16 quantum particles joined as a ladder with eight rungs: bounds from springs

16 distinguishable particles of mass 1, except that numbers 2, 7, 10 and 15 have mass 2, move in the two-dimensional continuum at zero total momentum. They are bonded along 1–2, 1–9, 2–3, 2–10, 3–4, 3–11, 4–5, 4–12, 5–6, 5–13, 6–7, 6–14, 7–8, 7–15, 8–16, 9–10, 10–11, 11–12, 12–13, 13–14, 14–15, 15–16, and H = Σpᵢ²/2mᵢ + Σ_bonds v(r), with ħ = 1. Bound the ground-state energy E for v = −1/r and v = r^(3/2).

Bounds are rounded outwards (lower ones down, upper ones up), and the constants in their formulas in the safe direction. Percentages come from the printed numbers.

If the kinetic energy is at least Σap², with each p conjugate to its bond, then E is at least the sum of the lowest levels e(a) of ap² + v. The naive split divides each particle's 1/2m equally among its bonds. Any springs kr²/2 on the bonds give a split that wastes nothing: if their ground state has ⟨r²⟩ = D on a bond, then a = kD²/2 and p = Σₗ⟨rₗ·r⟩pₗ/⟨r²⟩ (optimized Hall–Post). In the tables D, a and e are rounded down in turn, and sums count each bond of a row. For k = 1 the normal modes' z = ω² are 0.112, 0.548, 1.21, 1.42, 1.46, 1.60, 2, 2.47, 2.85, 3.17, 3.34, 3.68, 3.71, 4.77, 5.66, so Σω = ΣD ≈ 22.53.
bonds | naive a | D | a
1–2, 7–8, 9–10, 15–16 | 1/4 + 1/12 = 1/3 | 1.016647 | 0.516785
1–9, 8–16 | 1/4 + 1/4 = 1/2 | 1.192390 | 0.710896
2–3, 6–7, 10–11, 14–15 | 1/12 + 1/6 = 1/4 | 0.950327 | 0.451560
2–10, 7–15 | 1/12 + 1/12 = 1/6 | 0.755386 | 0.285304
3–4, 5–6, 11–12, 13–14 | 1/6 + 1/6 = 1/3 | 1.091644 | 0.595843
3–11, 6–14 | 1/6 + 1/6 = 1/3 | 1.051454 | 0.552777
4–5, 12–13 | 1/6 + 1/6 = 1/3 | 1.093948 | 0.598361
4–12, 5–13 | 1/6 + 1/6 = 1/3 | 1.054543 | 0.556030

For v = −1/r, scaling gives e(a) = −1/a. The best springs obey k ∝ 1/D^(3/2), solved by iteration (0.3 s) and rounded.
bond | naive e | e at k = 1 | tuned k | D | a | e
1–2 (×4) | −3.000 | −1.936 | 0.39 | 1.6356 | 0.5216 | −1.918
1–9 (×2) | −2.000 | −1.407 | 0.25 | 2.1754 | 0.5915 | −1.691
2–3 (×4) | −4.000 | −2.215 | 0.51 | 1.3577 | 0.4700 | −2.128
2–10 (×2) | −6.000 | −3.506 | 1 | 0.8693 | 0.3778 | −2.647
3–4 (×4) | −3.000 | −1.679 | 0.3 | 1.9307 | 0.5591 | −1.789
3–11 (×2) | −3.000 | −1.810 | 0.38 | 1.6653 | 0.5269 | −1.898
4–5 (×2) | −3.000 | −1.672 | 0.28 | 2.0297 | 0.5767 | −1.735
4–12 (×2) | −3.000 | −1.799 | 0.31 | 1.9066 | 0.5634 | −1.775
Summing over bonds gives E ≥ −74.000 (naive), −43.708 (k = 1) and −42.832 (tuned k). Parabolas α + 2.32 kr²/2 that touch v lie above it, so envelope theory gives Σα + Σω ≤ −32.102 + 14.050 × √2.32, and E ≤ −10.701. A Gaussian with variances sD has ⟨H⟩ ≤ 3.5124/s − 21.735/√s, so E ≤ −33.624 at s = 0.104. Write it as exp(−ρ²/4s). Any function of this hyperradius ρ sees at most −0.46832∇² − 116.04/ρ in 30 dimensions, the operator that reproduces those terms, so E ≤ −34.188.
Thus −42.832 ≤ E ≤ −34.188. Relative to the best upper bound, the three splits fall short by 116%, 28% and 25%, and the envelope misses by 69%. Tuning the springs closes 9% of the gap left at k = 1.

For v = r^(3/2), scaling gives e(a) ≥ 1.88446 a^(3/7). The best springs obey k ∝ 1/D^(1/4), solved by iteration (0.3 s) and rounded.
bond | naive e | e at k = 1 | tuned k | D | a | e
1–2 (×4) | 1.176 | 1.42010 | 0.92 | 1.060444 | 0.517289 | 1.42069
1–9 (×2) | 1.400 | 1.62807 | 0.88 | 1.261400 | 0.700097 | 1.61743
2–3 (×4) | 1.040 | 1.34031 | 0.94 | 0.982153 | 0.453373 | 1.34262
2–10 (×2) | 0.874 | 1.10089 | 1 | 0.767944 | 0.294868 | 1.11656
3–4 (×4) | 1.176 | 1.50943 | 0.9 | 1.147581 | 0.592623 | 1.50593
3–11 (×2) | 1.176 | 1.46167 | 0.91 | 1.098732 | 0.549281 | 1.45770
4–5 (×2) | 1.176 | 1.51216 | 0.9 | 1.151644 | 0.596827 | 1.51050
4–12 (×2) | 1.176 | 1.46535 | 0.91 | 1.107498 | 0.558081 | 1.46767
Summing over bonds gives E ≥ 25.172 (naive), 31.41564 (k = 1) and 31.41668 (tuned k). Parabolas α + 1.72 kr²/2 that touch v lie above it, so envelope theory gives Σα + Σω ≤ 4.714 + 21.571 × √1.72, and E ≤ 33.005. A Gaussian with variances sD has ⟨H⟩ ≤ 5.3928/s + 35.723 s^(3/4), so E ≤ 31.450 at s = 0.4. Functions of its hyperradius see at most −0.71904∇² + 2.8042 ρ^(3/2) in 30 dimensions, so E ≤ 31.447.
Thus 31.41668 ≤ E ≤ 31.447. Relative to the best upper bound, the three splits fall short by 20%, 0.10% and 0.096%, and the envelope misses by 5.0%. Tuning the springs closes 3% of the gap left at k = 1.